Eight strictly correlated electrons in a Gaussian cloud with a Gaussian core

In continuous three-dimensional space, eight electrons have a density ρ that is the sum of a part ∝ exp(−r²), holding 0.5, and a part ∝ exp(−r²/25), holding 7.5. Pairs at distance d repel with w = 1/d. V is the least mean repulsion of any plan, a joint distribution of the 8 positions with density ρ.

Bounds on V and on integrals are rounded outwards (lower ones down, upper ones up), and percentages come from the printed numbers. The tangent's constant term is rounded down.

For a closed-form bound, project each position stereographically to a unit vector X in four dimensions, with r = 4.7 on the equator. Then 1/d = cc′/|X − X′| for c² = 9.4/(22.09 + r²). By its tangent in |X − X′|² near 1.5², 1/|X − X′| is at least 0.7037 + 0.2963 X·X′. The pair sums are squares of Σc and ΣcX less self-terms, and a mean square is at least the squared mean. With ∫ρc ≥ 3.548, ∫ρc² ≤ 1.663 and |∫ρcX| ≥ 0.29, this gives V ≥ ½[0.7037(3.548² − 1.663) + 0.2963(0.29² − 1.663)] ≥ 3.61.

Upper bounds. The mean number N(r) within r is 1, 2, … at r = 2.34, 3.54, 4.43, 5.24, 6.07, 7.03, 8.36. Cut ρ into 1600 thin shells of equal weight, deal them into 200 equally likely configurations, optimize each one's angles and rotate it at random. Placing electrons at N(r) = t, 1 + t, 2 + t, … for 0 < t < 1 gives V ≤ 3.72836, the zigzag t, 2 − t, 2 + t, 4 − t, 4 + t, … gives 3.70812, and annealing the deal gives 3.70467 (4 s).

Lower bounds. Suppose w ≥ g = u(r) + u(r′) + Σ_{l≤L} K_l(r, r′) P_l(cos θ) at all radii and mutual angles θ, where each kernel K_l is positive semidefinite. Summed over all pairs and self-pairs, its term is a sum of squared multipole moments, which average at least those of ρ (zero for l > 0). So V ≥ 7∫ρu + ½∬ρρK₀ − ½Σ∫ρK_l(r, r). A semidefinite program finds g in 18 radial splines, and interval arithmetic checks it everywhere, lowering it slightly where needed. Gaps to the best plan are relative to its repulsion:
L | unknowns | V ≥ | gap | time | g at r = r′ = 5.2
0 | 171 | 2.92255 | 21% | 4 s | 0.096
1 | 342 | 3.61964 | 2.3% | 6 s | 0.135 + 0.053 cos θ
2 | 513 | 3.70001 | 0.13% | 6 s | 0.146 + 0.069 cos θ + 0.020 P₂
3 | 684 | 3.70329 | 0.037% | 8 s | 0.150 + 0.077 cos θ + 0.029 P₂ + 0.006 P₃
4 | 855 | 3.70330 | 0.037% | 9 s | 0.150 + 0.077 cos θ + 0.029 P₂ + 0.006 P₃
Terms of g under 0.0005 in size are left out.

So 3.70330 ≤ V ≤ 3.70467. What follows is uncertified.

The bound's derivative approximates the Kantorovich potential v = δV/δρ; a trap −v would balance the repulsion. The last three columns are averages over the best plan, for an electron at r and for the count within r:
r | N(r) | ρ | v − v(11) | r² × outward force | distance to nearest neighbour | count's variance
0.89 | 0.20 | 0.051 | 0.868 | 0.04 | 4.5 | 0.16
1.6 | 0.59 | 0.017 | 0.817 | 0.22 | 4.3 | 0.24
2.8 | 1.32 | 0.0079 | 0.694 | 0.87 | 4.6 | 0.27
3.7 | 2.16 | 0.0062 | 0.590 | 1.57 | 4.4 | 0.85
4.3 | 2.85 | 0.0051 | 0.521 | 2.06 | 4.7 | 0.62
4.9 | 3.58 | 0.0041 | 0.455 | 2.57 | 5.3 | 0.39
5.5 | 4.33 | 0.0032 | 0.393 | 3.05 | 5.5 | 0.26
6.2 | 5.15 | 0.0023 | 0.326 | 3.54 | 6.0 | 0.83
6.9 | 5.88 | 0.0016 | 0.264 | 4.01 | 6.3 | 0.90
7.8 | 6.64 | 0.00095 | 0.193 | 4.58 | 7.0 | 0.30
9.2 | 7.40 | 0.00036 | 0.0977 | 5.29 | 7.4 | 0.24
11 | 7.84 | 8.5×10⁻⁵ | 0 | 5.85 | 9.4 | 0.13

How closely the rounded series for g follow w at r = r′ = 5.2 (rounded and not yet lowered, they can slightly exceed it):
θ | w | L = 1 | L = 2 | L = 4
15° | 0.737 | 0.186 | 0.231 | 0.255
30° | 0.372 | 0.181 | 0.218 | 0.237
45° | 0.251 | 0.172 | 0.200 | 0.211
60° | 0.192 | 0.162 | 0.178 | 0.182
75° | 0.158 | 0.149 | 0.156 | 0.156
90° | 0.136 | 0.135 | 0.136 | 0.136
105° | 0.121 | 0.121 | 0.120 | 0.121
120° | 0.111 | 0.109 | 0.109 | 0.111
150° | 0.100 | 0.089 | 0.099 | 0.099
180° | 0.096 | 0.082 | 0.097 | 0.096

Each program's dual is a relaxed pair distribution. In any plan 8 + 2⟨Σ_{i<j} P_l(cos θ)⟩ is a mean square, but these distributions need to keep it nonnegative only for l ≤ L:
l | L = 1 | L = 2 | L = 4 | plan
1 | 0.5 | 0.2 | 0.1 | 0.05
2 | −16 | 1.7 | 2.1 | 2.2
3 | 18 | −4 | 0.2 | 0.1
4 | 21 | 27 | 23 | 21
5 | −2.1 | −1.4 | 3.0 | 0.6
6 | 2.1 | 12 | 10 | 13

Some of the plan's configurations, as radii and angles from the outermost, with their repulsion before rounding:
12 at 0°, 6.3 at 132°, 6.1 at 127°, 5.8 at 118°, 4.5 at 68°, 4.3 at 60°, 4.0 at 55°, 0.68 at 174°: repulsion 3.68
9.7 at 0°, 6.7 at 126°, 6.7 at 124°, 6.5 at 122°, 4.0 at 65°, 3.9 at 63°, 3.9 at 62°, 1.1 at 179°: repulsion 3.71
9.3 at 0°, 7.5 at 142°, 6.6 at 114°, 6.3 at 109°, 4.4 at 75°, 4.2 at 70°, 2.9 at 46°, 1.4 at 177°: repulsion 3.71
9.0 at 0°, 8.5 at 172°, 5.6 at 95°, 5.3 at 91°, 5.2 at 89°, 5.0 at 86°, 2.1 at 10°, 1.8 at 180°: repulsion 3.72
9.0 at 0°, 8.5 at 169°, 5.8 at 97°, 5.4 at 93°, 5.1 at 88°, 4.9 at 84°, 2.2 at 14°, 1.8 at 179°: repulsion 3.72